Ground state of a quantum graph with one independent loop and nine Dirichlet ends

The wires are AB, AC, AD, CF, DE, FG, FH, HI, HJ, IK, IM, KL, LM, CO, DO, GO, GO, JO, JO, KO, LO, MO of length 1. On each, the Hamiltonian is −d²/dx². At an end marked O, ψ = 0. At the vertices A to M, ψ is continuous and its outgoing slopes add up to zero. Bound the lowest level λ₁.

Bounds are rounded outwards (lower ones down, upper ones up), and the tabulated energies are rounded up. Gaps come from the printed bounds.

The total length is 22, and cutting AB or DE would isolate a part from O, so rearrangement onto an interval with one free end gives λ₁ ≥ π²/1936 ≥ 0.00509.

The torsion function w solves −w″ = 1. Its vertex values, named after the vertices, obey Σ(own − neighbour's)/ℓ = Σℓ/2, summed over a vertex's wires, of lengths ℓ:

6A − 2B − 2C − 2D = 3
−2A + 2B = 1
−2A + 6C − 2F = 3
−2A + 6D − 2E = 3
−2D + 2E = 1
−2C + 6F − 2G − 2H = 3
−2F + 6G = 3
−2F + 6H − 2I − 2J = 3
−2H + 6I − 2K − 2M = 3
−2H + 6J = 3
−2I + 6K − 2L = 3
−2K + 6L − 2M = 3
−2I − 2L + 6M = 3

So (A, B, C, D, E, F, G, H, I, J, K, L, M) = (2358, 2667, 1683, 1797, 2106, 1764, 897, 1785, 1760, 904, 1284, 1165, 1284)/618.

wire | ℓ | w, with x from the first end | maximum | ∫w | ∫w²
AB | 1 | 393/103 + x − x²/2 | 4.3155 at B | 4.149 | 17.235
AC | 1 | 393/103 − 61x/103 − x²/2 | 3.816 at A | 3.353 | 11.342
AD | 1 | 393/103 − 42x/103 − x²/2 | 3.816 at A | 3.445 | 11.938
CF | 1 | 561/206 + 65x/103 − x²/2 | 2.922 at x = 65/103 | 2.872 | 8.252
DE | 1 | 599/206 + x − x²/2 | 3.408 at E | 3.241 | 10.527
FG | 1 | 294/103 − 93x/103 − x²/2 | 2.854 at F | 2.236 | 5.166
FH | 1 | 294/103 + 55x/103 − x²/2 | 2.997 at x = 55/103 | 2.955 | 8.732
HI | 1 | 595/206 + 142x/309 − x²/2 | 2.994 at x = 142/309 | 2.951 | 8.713
HJ | 1 | 595/206 − 286x/309 − x²/2 | 2.888 at H | 2.259 | 5.273
IK | 1 | 880/309 − 167x/618 − x²/2 | 2.848 at I | 2.546 | 6.534
IM | 1 | 880/309 − 167x/618 − x²/2 | 2.848 at I | 2.546 | 6.534
KL | 1 | 214/103 + 95x/309 − x²/2 | 2.125 at x = 95/309 | 2.065 | 4.268
LM | 1 | 1165/618 + 214x/309 − x²/2 | 2.125 at x = 214/309 | 2.065 | 4.268
CO | 1 | 561/206 − 229x/103 − x²/2 | 2.723 at C | 1.445 | 2.707
DO | 1 | 599/206 − 248x/103 − x²/2 | 2.908 at D | 1.537 | 3.069
GO | 1 | 299/206 − 98x/103 − x²/2 | 1.451 at G | 0.809 | 0.832
GO | 1 | 299/206 − 98x/103 − x²/2 | 1.451 at G | 0.809 | 0.832
JO | 1 | 452/309 − 595x/618 − x²/2 | 1.463 at J | 0.815 | 0.843
JO | 1 | 452/309 − 595x/618 − x²/2 | 1.463 at J | 0.815 | 0.843
KO | 1 | 214/103 − 325x/206 − x²/2 | 2.078 at K | 1.122 | 1.620
LO | 1 | 1165/618 − 428x/309 − x²/2 | 1.885 at L | 1.026 | 1.350
MO | 1 | 214/103 − 325x/206 − x²/2 | 2.078 at M | 1.122 | 1.620

For a positive function, the least value of −w″/w is a lower bound (Barta), so λ₁ ≥ 1/max w ≥ 0.2317. As a trial state, w gives λ₁ ≤ ∫w/∫w² ≈ 46.183/122.50, at most 0.3771.

Grounding one more vertex (ψ = 0 there) gives a lowest level of at most λ₂. The new torsion function peaks at 2.775 for A, 2.873 for B, 2.616 for C, 2.887 for D, 3.424 for E, 7/2 for F, 4.120 for G, 3.947 for H, 4.152 for I, 4.226 for J, 4.254 for K, 4.277 for L and 4.254 for M. With C grounded it has A = 2, B = 5/2, D = 2, E = 5/2, F = 237/146, G = 76/73, H = 170/73, I = 1133/438, J = 559/438, K = 287/146, L = 793/438, M = 287/146 and peaks on HI, so Barta gives λ₂ ≥ 0.382.

The energy of w is 46.183/122.50 ≈ 0.3770, and its variance is 22/122.50 − 0.3770² ≈ 0.03746. Temple's bound is 0.3770 − 0.03746/(0.382 − 0.3770), which leaves nothing. Each further step solves −v″ = w and replaces w by v. The table gives its energy and variance, and Temple's bound both with λ₂ ≥ 0.382 and with λ₂ ≥ 0.513, which an exact count of levels proves.

step | upper | variance | lower, with 0.382 | with 0.513 | smaller gap/upper | time so far
1 | 0.37702 | 0.03746 | no bound | 0.1015 | 73% | 1 ms
2 | 0.35159 | 0.003033 | 0.2518 | 0.3327 | 5.4% | 3 ms
3 | 0.34213 | 0.0013048 | 0.3094 | 0.3344 | 2.3% | 6 ms
4 | 0.3379 | 0.00058 | 0.3247 | 0.3345 | 1.0% | 9 ms

With the bound on λ₂ at 1.52 times the last energy, this converges slowly. On a wire of length ℓ, a solution of energy k² is fixed by its end values, which allows an exact count. The number of levels below k² is Σ⌊kℓ/π⌋ plus the number of negative Gaussian pivots of the vertex matrix with diagonal Σ cot kℓ and off-diagonals −1/sin kℓ.

Here every kℓ is below π, so only the pivots count.

k | pivots, A to M | count
0.5784 | 4.59, 0.803, 3.21, 2.61, 0.248, 2.06, 2.97, 2.09, 2.99, 2.14, 3.03, 3.49, 0.019 | 0
0.5785 | 4.59, 0.803, 3.21, 2.60, 0.247, 2.06, 2.97, 2.08, 2.99, 2.12, 3.02, 3.48, −0.037 | 1

The count alone gives 0.33454 ≤ λ₁ ≤ 0.33467.